How low can the energy of V₂O₅ go?

86 nonrelativistic electrons move in the continuum among 7 fixed point nuclei: two of charge 23 and five of charge 8. All Coulomb terms are included. E is the infimum of the ground-state energy, in hartrees, over all positions of the nuclei at which balls around them don't overlap, of radius 1.4 bohr for V and 1 bohr for O. Bound it by hand.

Final and intermediate bounds are rounded outwards (lower ones down, upper ones up) unless marked ≈, with the constant K rounded down. Gaps come from the printed bounds.

1. The united atom. Drop every repulsion, and give a nucleus of charge Z the share Z/86 of the kinetic energy. The Hamiltonian becomes an average of bare atoms of charge 86, whose shells fill as 2, 8, 18, 32, 26:
E ≥ −3698·(2 + 8/4 + 18/9 + 32/16 + 26/25) ≥ −33430.

2. The nearest nucleus. The potential is linear in each nuclear charge, so at worst each is 0 or 23. By Baxter's inequality the whole potential energy is at least −Σ 47/dᵢ, where dᵢ is electron i's distance from the nearest nucleus. The kinetic energy at density ρ is at least K∫ρ^(5/3) (Lieb–Thirring), with K = 2.23 (Frank, Hundertmark, Jex and Nam), and Kρ^(5/3) − Wρ ≥ −cW₊^(5/2) with c = 0.4(0.6/K)^(3/2). Here c ≤ 0.0559. For W = 47/d − 47/0.23, ∫W₊^(5/2) ≤ 7·(5π²/4)·47^(5/2)·√0.23 ≤ 627300, so
E ≥ −0.0559·627300 − 86·47/0.23 ≥ −52640.

3. Neutral balls. By Lieb and Oxford, Σ 1/rᵢⱼ averages at least the Hartree energy D less 1.68∫ρ^(4/3). Since 1.68ρ^(4/3) ≤ 0.18ρ^(5/3) + 0.84²ρ/0.18, that costs 0.84²·86/0.18 ≤ 337.2 and leaves K = 2.05, with c ≤ 0.0634. Replace D by its tangent at a set of spherical clouds, each of which screens one nucleus to W = Z(1 − r/R)²/r within a radius R that fits in its ball. By Newton's theorem the clouds' mutual energy cancels the nuclear repulsion. Each cloud's own energy is 2Z²/(3R), and ∫W^(5/2) = (2048π/693)Z^(5/2)√R.
V, with R = 0.61: 2·23²/(3·0.61) + 0.0634·(2048π/693)·23^(5/2)·√0.61 ≤ 1745
O, with R = 0.86: 2·8²/(3·0.86) + 0.0634·(2048π/693)·8^(5/2)·√0.86 ≤ 148.5
So E ≥ −2·1745 − 5·148.5 − 337.2 ≥ −4570.

4. Separate atoms as the trial state. For this bound, take the fillings 1s² 2p⁶ 2s² 3d¹⁰ 3s² 3p¹ and 1s² 2p⁶, which needn't be the atom's own. Average over determinants and drop exchange. By Newton's theorem each pair repels by at most ⟨1/r⟩ of its later member, so each subshell sees a point charge Z* and can be hydrogenic. Within a nodeless one there is a further factor 1 − C(4n, 2n)/16ⁿ, at most 5/8 for 1s, 0.73 for 2p and 0.78 for 3d. Some combination of hydrogenic 2p and 3p is orthogonal to the 2p already chosen, and serves as 3p with energy at most −Z*²/18; likewise for 2s and 3s.
V 1s²: Z* = 23 − 5/16 = 22.6875, energy −2·22.6875²/2 ≤ −514.7
V 2p⁶: Z* = 23 − 2 − 2.5·0.73 = 19.175, energy −6·19.175²/8 ≤ −275.7
V 2s²: Z* = 23 − 8 − 0.5 = 14.5, energy −2·14.5²/8 ≤ −52.5
V 3d¹⁰: Z* = 23 − 10 − 4.5·0.78 = 9.49, energy −10·9.49²/18 ≤ −50.0
V 3s²: Z* = 23 − 20 − 0.5 = 2.5, energy −2·2.5²/18 ≤ −0.69
V 3p¹: Z* = 23 − 22 = 1, energy −1²/18 ≤ −0.055
O 1s²: Z* = 8 − 5/16 = 7.6875, energy −2·7.6875²/2 ≤ −59.09
O 2p⁶: Z* = 8 − 2 − 2.5·0.73 = 4.175, energy −6·4.175²/8 ≤ −13.07
Adding the atoms, E ≤ −2·893.645 − 5·72.16 ≤ −2148.

Result: −4570 ≤ E ≤ −2148. Relative to the trial state's total binding, 2148, the gaps are 1456% (united atom), 2351% (Baxter and Lieb–Thirring) and 113% (neutral balls). Step 1 isn't extensive: for 2 copies of V₂O₅ the united atom gives −14792·(2 + 8/4 + 18/9 + 32/16 + 50/25 + 62/36) ≈ −173400, below step 2's −105280.